The magnetization curve of the spin-½ Heisenberg ladder with columnar dimerization

Each cell n ∈ ℤ has spins aₙ, bₙ, cₙ and dₙ of length ½ (ħ = 1), and

H = H₀ − h Sᶻ_total, with H₀ = Σₙ [aₙ·cₙ + bₙ·dₙ + 0.5 (cₙ·aₙ₊₁ + dₙ·bₙ₊₁) + 1.5 (aₙ·bₙ + cₙ·dₙ)].

Bound M, the ground state's Sᶻ per cell, for h ≥ 0.

Bounds on energies, M and h are rounded outwards (lower ones down, upper ones up). Widths come from the printed bounds.

Let e(h) be the ground-state energy per cell. At h = 1, the translates of

K = a₁·c₁ + b₁·d₁ + 0.5 c₁·a₂ + 0.5 d₁·b₂ + 1.25 a₁·b₁ + 0.25 a₂·b₂ + 1.5 c₁·d₁ − 0.75 aᶻ₁ − 0.25 aᶻ₂ − 0.75 bᶻ₁ − 0.25 bᶻ₂ − cᶻ₁ − dᶻ₁

add up to H. The lowest sectors of K begin at −2.148 for total Sᶻ = −1 (15 states), −2.745 for 0 (20), −2.717 for 1 (15) and −2.168 for 2 (6). So e(1) ≥ −2.745.

Below, L ≤ e comes in the same way from clusters of up to ten spins, with the best added operator that cancels between translates. These are separate certificates, which are not printed, and L(1) = −2.6344 improves on the bound from K. A matrix-product state with ⟨H₀⟩ ≤ ε and magnetization m (both rounded safely) gives e ≤ U = ε − hm, rounded up. Reversing all spins shows that M ≥ 0 for h > 0. A ground state at h is a trial state at h′, so (h′ − h)M ≤ U(h) − L(h′), and the best h′ on each side gives the last column. A cluster certificate proves M = 2 for h > 3.001.

h | ε | m | U | L | proved M
0 | −2.6307 | 0 | −2.6307 | −2.6327 | within ±0.0036
0.25 | −2.6307 | 0 | −2.6307 | −2.6328 | 0 to 0.0050
0.5 | −2.6307 | 0 | −2.6307 | −2.633 | 0 to 0.0074
0.75 | −2.6307 | 0 | −2.6307 | −2.6334 | 0 to 0.015
1 | −2.6307 | 0 | −2.6307 | −2.6344 | 0 to 0.34
1.25 | −2.2011 | 0.3867 | −2.6844 | −2.714 | 0.20 to 0.61
1.5 | −1.8847 | 0.6173 | −2.8106 | −2.835 | 0.38 to 0.82
1.75 | −1.4958 | 0.8558 | −2.9934 | −3.014 | 0.63 to 1.01
2 | −1.2375 | 1 | −3.2375 | −3.247 | 0.89 to 1.04
2.25 | −1.2375 | 1 | −3.4875 | −3.4969 | 0.96 to 1.15
2.5 | −0.7189 | 1.2139 | −3.7536 | −3.775 | 1.02 to 1.41
2.75 | −0.053 | 1.4675 | −4.0886 | −4.105 | 1.25 to 1.65
3 | 1.50001 | 2 | −4.49999 | −4.50001 | 1.57 to 2
3.25 | 1.5 | 2 | −5 | −5 | 2

The trial energy −2.6307 exceeds L(1) by at most 0.0037, so M ≤ 0.0037/(1 − h) below 1. For 0 < h ≤ 0.75, this keeps M within 0 to 0.015. The trial state at h = 0 has, averaged over n, ⟨aₙ·cₙ⟩ = −0.330, ⟨bₙ·dₙ⟩ = −0.330, ⟨cₙ·aₙ₊₁⟩ = −0.123, ⟨dₙ·bₙ₊₁⟩ = −0.123, ⟨aₙ·bₙ⟩ = −0.616 and ⟨cₙ·dₙ⟩ = −0.616.

The trial states stay at m ≈ 1 (1/2 of saturation) from h = 2 to 2.25, but with U − L up to 0.0095 there, M is held only loosely. The trial state at h = 2 has, averaged over n, ⟨aᶻₙ⟩ = 0.250, ⟨bᶻₙ⟩ = 0.250, ⟨cᶻₙ⟩ = 0.250, ⟨dᶻₙ⟩ = 0.250, ⟨aₙ·cₙ⟩ = −0.235, ⟨bₙ·dₙ⟩ = −0.235, ⟨cₙ·aₙ₊₁⟩ = −0.042, ⟨dₙ·bₙ₊₁⟩ = −0.042, ⟨aₙ·bₙ⟩ = −0.242 and ⟨cₙ·dₙ⟩ = −0.242.

At h = 0.5, the rows 0 and 1 give (−2.6327 + 2.6307)/0.5 ≤ M ≤ (−2.6307 + 2.6344)/0.5. That interval depends on the cluster (a run of sites in the order a₁, b₁, c₁, d₁, a₂, …) as follows. The row a₁…b₂ beats the −2.745 of K on the same cluster, because K has only simple weights and no other added operator.

best of up to three clusters of each length, by the sum of both L | L(0) | L(1) | M(0.5) | width, as a part of saturation | time
a₁…b₂ | −2.714 | −2.738 | 0 to 0.22 | 11% | 0.09 s
c₁…a₃ | −2.651 | −2.671 | 0 to 0.081 | 4.1% | 0.2 s
a₁…d₂ | −2.647 | −2.652 | 0 to 0.043 | 2.2% | 0.3 s
a₁…a₃ | −2.6354 | −2.6362 | 0 to 0.011 | 0.55% | 1 s
first table (up to 10 spins) | −2.6327 | −2.6344 | 0 to 0.0074 | 0.37% | 5 s

The rounded table can't prove an exactly flat plateau, but it limits how wide one can be. A state of magnetization M has ⟨H₀⟩ ≥ L + hM for every row of the first table. To be a ground state it must lie at or below every trial energy, which is possible only between the fields listed here for chosen values of M.

M | ⟨H₀⟩ ≥ | lowest h | highest h
0 | −2.6327 | 0 | (−2.2011 + 2.6327)/0.3867 ≤ 1.12
1 | −1.2469 | (−1.2469 + 1.4958)/(1 − 0.8558) ≥ 1.72 | (−0.7189 + 1.2469)/(1.2139 − 1) ≤ 2.47